The second electron miniband of an InAs/InP superlattice with four layers in 18 nm

At zero in-plane momentum, an electron's envelope u(z) has H = −(d/dz) p (d/dz) + V, with p = (38.1/m) meV nm² for a relative mass m. These model layers repeat without end:

layer | material | d (nm) | V (meV) | m
1 | InP | 1.5 | 600 | 0.08
2 | InAs | 7 | 0 | 0.023
3 | InP | 2.5 | 600 | 0.08
4 | InAs0.5P0.5 | 7 | 300 | 0.05

Enclose miniband 2 for all Bloch vectors, in meV.

All bounds are rounded outwards (lower ones down, upper ones up). Widths, gaps and percentages come from the printed bounds.

A free (Neumann) cut lets u jump, so it can only lower the levels. A hard (Dirichlet) one forces u = 0, and can only raise them. Neither leaves any dependence on the Bloch vector. Cutting all four interfaces leaves boxes with levels V + p(jπ/d)², from j = 0 if free and j = 1 if hard. Here p ≈ 476.3, 1656.5, 476.3, 762.0 and pπ²/d² ≈ 2089, 333.7, 752.1, 153.5. Rounded outwards, the free levels start 0, 300, 333 and the hard ones 334, 454, 914.

Cutting through the middles of layers 1 and 3 leaves two wells.

between layers | lowest free levels ≥ | lowest hard levels ≤
1 and 3 | 83.5, 418.4 | 124.3, 570.9
3 and 1 | 344.7, 501.3 | 382.4, 637.2

Sorted, these put miniband 2 in [344.7, 382.4] and miniband 3 above 418.4, which proves a gap between them.

Each level is certified by a count. A layer's solution with end values u and w gives ⟨H − E⟩ = a(u² + w²) − 2buw, where q = √(|E − V|/p), a = pq cot qd and b = pq/sin qd (hyperbolic if E < V). Adding these forms gives an exact Schur complement, a cyclic matrix in which neighbouring interfaces couple by −b (the last by +b if u is antiperiodic). So the levels below E number Σ ⌊qd/π⌋, over layers with E > V, plus that matrix's negative pivots (Wittrick–Williams).

By Floquet theory the bottom of miniband 2 is the second antiperiodic level. At E = 356.5, with p and q unrounded in the later columns:

layer | E − V | q | qd | a | b
1 | −243.5 | 0.7150 | 1.073 | 430.83 | 263.91
2 | 356.5 | 0.4639 | 3.247 | 7239.19 | −7279.87
3 | −243.5 | 0.7150 | 1.788 | 360.17 | 117.27
4 | 56.5 | 0.2723 | 1.906 | −72.30 | 219.73

From the interface before layer 1, the diagonal is 358.53, 7670.02, 7599.36, 287.87 and the corner entry 219.73. These rounded entries have pivots 359, 7476, 510, 1.7, of the same signs as the exact ones, so the count is 1 + 0 = 1 and the bottom is above 356.5.

The top of miniband 2 is the second periodic level. At E = 365.8:

layer | E − V | q | qd | a | b
1 | −234.2 | 0.7013 | 1.052 | 426.78 | 265.72
2 | 365.8 | 0.4699 | 3.289 | 5226.86 | −5284.51
3 | −234.2 | 0.7013 | 1.753 | 354.64 | 119.29
4 | 65.8 | 0.2939 | 2.057 | −118.34 | 253.27

From the interface before layer 1, the diagonal is 308.44, 5653.64, 5581.50, 236.30 and the corner entry −253.27. These rounded entries have pivots 308, 5425, 434, −0.50, of the same signs as the exact ones, so the count is 1 + 1 = 2 and the top is below 365.8.

Bisecting on the same count gives the levels for each choice of cut:

cut at | bottom ≥ | top ≤ | excess over the last row's width | time
every interface | 300 | 454 | 1576% | –
every barrier | 344.7 | 382.4 | 310% | 0.2 s
middle of layer 1 only | 349.0 | 374.4 | 176% | 45 ms on average
middle of layer 2 only | 102 | 449 | 3676% | –
middle of layer 3 only | 354.5 | 368.0 | 47% | –
middle of layer 4 only | 356.5 | 447.0 | 885% | –
no cut | 356.59 | 365.78 | – | 35 ms

The free cut in layer 1 loses about 7.6 at the bottom. Adding γu² just after it and subtracting γu² just before it changes nothing in the uncut crystal, but makes the bound 354.24 at γ = −100, 356.59 at γ = −210 and 299.26 at γ = −420 meV nm. These γ are chosen from the uncut crystal's edge state, as about half, once and twice its p(du/dz)/u ≈ −209 there.

With no cut, the bottom is also at most 356.60 and the top at least 365.77, so the width lies in [9.17, 9.19]. Miniband 1 ends in [101.83, 101.84], so the gap below lies in [254.75, 254.77]. Miniband 3 starts in [448.63, 448.64], so the gap above lies in [82.85, 82.87].